Weighted clusters for a compass–Γ-type model on the stacked kagome lattice, K = (−1, −1), Γ = 1

Spins 1/2 with Pauli matrices σ = (X, Y, Z) sit on the infinite stacked kagome lattice (identical layers directly above each other). Its 3D cell has three sites (A1 to A3), and A2(1,−1,0) is A2 shifted by (1,−1,0) cells. Each cell's nine bonds form two symmetry classes:
class 1, K₁ = −1: x-bonds A1–A2, A1–A2(1,−1,0), A1–A3, A1–A3(0,−1,0), A2–A3, A2–A3(−1,0,0) (in a layer, making sheets)
class 2, K₂ = −1: y-bonds A1–A1(0,0,1), A2–A2(0,0,1), A3–A3(0,0,1) (between layers, making chains)
H = Σ K σᵞᵢσᵞⱼ + Γ Σ (σᵅᵢσᵝⱼ + σᵝᵢσᵅⱼ) counts each bond once, with Γ = 1. Here γ is the bond's own axis, and α and β are the other two. Bound the ground-state energy per site, e.

Bounds are rounded outwards (lower ones down, upper ones up). Gaps and percentages come from the printed numbers.

Let k₁, k₂ be the means of ⟨σᵞσᵞ⟩ over each class and g₁, g₂ those of ⟨σᵅσᵝ + σᵝσᵅ⟩ over each class. Then e = −2k₁ − k₂ + 2g₁ + g₂. One bond is diagonal in Bell states, with levels 1, 1, −3, 1. Term by term, e ≥ −3 × 3 = −9.0000.

Any state bounds e from above. These repeat a unit along the given cell vectors, perhaps with commuting or disjoint gates on top, so that interval arithmetic can evaluate them on the infinite lattice.
optimized unit | repeated by | e ≤
three unentangled spins | (1,0,0) (0,1,0) (0,0,1) | −3 + 10⁻⁶
three spins with 9 commuting gates exp(−iθSᶻSᶻ), one a bond, in local axes | (1,0,0) (0,1,0) (0,0,1) | −3.4312
one 15-site cluster | (1,0,1) (1,−1,−1) (0,1,−3) | −3.3462
one 15-site cluster joined by five 3-site gates | (1,0,1) (1,−1,−1) (0,1,−3) | −3.5252

For Anderson's cluster bound, spread one cell's total couplings, −6 for k₁, −3 for k₂, 6 for g₁ and 3 for g₂, over the matching terms in a cluster, to make an operator W. Averaged over its symmetry copies, ⟨W⟩ = 3e in the ground state, so e ≥ λ/3 for its lowest eigenvalue λ. The weights can be tuned, and other terms added with weights that cancel over equivalent places, since neither changes that average. These are five of 30 clusters tried with tuned weights, each the best trade-off of bound and simplicity in its size range, except IV, picked as a weaker contrast:
I, a class-1 triangle with two of its twelve neighbours: A1, A2, A3, A2(0,0,1), A2(0,0,−1)
II, A1 with its six neighbours: A1, A1(0,0,1), A1(0,0,−1), A2, A3, A3(0,−1,0), A2(1,−1,0)
III, A1 with its six neighbours and one further site: A1, A2, A3, A2(1,−1,0), A3(0,−1,0), A1(0,0,1), A1(0,0,−1), A2(0,−1,0)
IV, a square with four of its 14 neighbours: A1, A2, A2(0,0,1), A1(0,0,1), A1(0,0,−1), A2(0,0,−1), A1(0,0,2), A2(0,0,2)
V, a class-1 triangle with eight of its twelve neighbours: A1, A2, A3, A3(−1,0,0), A1(−1,1,0), A2(0,0,1), A2(0,0,−1), A1(0,0,1), A1(0,0,−1), A3(0,0,1), A3(0,0,−1)

The table has certified lower bounds on e, with the number of free weights in brackets. The gap is from a row's best bound to the best trial state's energy, relative to that energy's magnitude, 3.5252.
cluster | sites | bonds by class | equal weights | tuned weights | added pair terms | added four-site terms | gap | seconds
I | 5 | 3+2 | −4.7825 | −4.5531 (2) | −4.3943 (16) | none free | 25% | 0.2
II | 7 | 6+2 | −4.5601 | −3.9984 (2) | −3.8191 (16) | none free | 8.3% | 0.9
III | 8 | 7+2 | −4.5626 | −3.9984 (12) | −3.7940 (144) | not run | 7.6% | 37
IV | 8 | 4+6 | −6.1416 | −6.1082 (4) | −6.1044 (32) | not run | 73% | 1
V | 11 | 12+6 | −4.1440 | −3.8920 (12) | not run | not run | 10% | 4
On III, tuned weights close 54% of the gap from −4.5626 and added pair terms 20%. The 7 sites of II beat the 8 of IV by 2.2853.

Number the sites of V from 1 to 11. Each row's terms share its weight evenly.
for | terms | equal weight | mean in a ground state of that W | tuned weight
k₁ | 1–2, 2–3 | −1 | 0.439 | −2.4
k₁ | 1–3 | −0.5 | 0.475 | −0.4
k₁ | 2–4, 2–5 | −1 | 0.446 | −2.2
k₁ | 4–5 | −0.5 | 0.818 | −0.1
k₁ | 6–8, 6–10, 7–9, 7–11 | −2 | 0.576 | −0.8
k₁ | 8–10, 9–11 | −1 | 0.560 | −0.1
k₂ | 1–8, 1–9, 3–10, 3–11 | −2 | 0.426 | −0.9
k₂ | 2–6, 2–7 | −1 | 0.362 | −2.1
g₁ | 1–2, 2–3 | 1 | −0.705 | 2.6
g₁ | 1–3 | 0.5 | −0.787 | 0.4
g₁ | 2–4, 2–5 | 1 | −0.630 | 2
g₁ | 4–5 | 0.5 | −1.533 | 0.2
g₁ | 6–8, 6–10, 7–9, 7–11 | 2 | −0.946 | 0.6
g₁ | 8–10, 9–11 | 1 | −0.906 | 0.2
g₂ | 1–8, 1–9, 3–10, 3–11 | 2 | −0.931 | 0.9
g₂ | 2–6, 2–7 | 1 | −0.821 | 2.1
Equal weights let g₁ be −1.533 on 4–5 but −0.630 on the equivalent 2–4. Tuning gives these two terms the weights 0.20 and 1.0, and both means become −0.838 in a mixture of the tuned W's lowest states. With these rounded weights, interval Cholesky factorization proves W ≥ −11.6815, so e ≥ −3.8939. The table's −3.8920 comes from a separate certificate, with the weights tuned to seven decimals.

The best lower bound is the table's entry for III with added pair terms, whose certificate isn't printed. So −3.7940 ≤ e ≤ −3.5252, which is 0.5252 to 0.7940 below the unentangled state's −3. Diagonalizing 12 sites with periods (1,0,1) (1,−1,−1) (0,1,−2) gives an uncertified −3.5686.
uncertified mean | optimum of cluster III | best trial state | difference × coefficient in e
k₁ | 0.5061 | 0.4119 | 0.1884
k₂ | 0.3352 | 0.3724 | −0.0372
g₁ | −0.7809 | −0.7909 | −0.0200
g₂ | −0.8848 | −0.7473 | 0.1375
The last column adds up to 0.2687, which differs from cluster III's gap of 0.2688 owing to rounding.

Retuning cluster III, without added terms, at other values of Γ gives these bounds, beside its uncertified means:
Γ | e ≥ | k₁ | k₂ | g₁ | g₂
0.25 | −2.4397 | 0.87 | 0.30 | −0.29 | −1.01
0.5 | −2.8850 | 0.76 | 0.38 | −0.50 | −0.96
0.75 | −3.4098 | 0.65 | 0.44 | −0.66 | −0.91
1.25 | −4.6836 | 0.35 | 0.35 | −0.93 | −1.05
1.5 | −5.4258 | 0.27 | 0.36 | −0.98 | −1.05
2 | −6.9480 | 0.23 | 0.35 | −0.99 | −1.08
Used as a trial state at another Γ, the original ground state has energy e + (2g₁ + g₂)(Γ − 1), which can't be below that row's bound. Since e ≤ −3.5252, Γ = 2 gives 2g₁ + g₂ ≥ (−6.9480 + 3.5252)/1 ≥ −3.423 and Γ = 0.25 gives 2g₁ + g₂ ≤ (−2.4397 + 3.5252)/(−0.75) ≤ −1.447.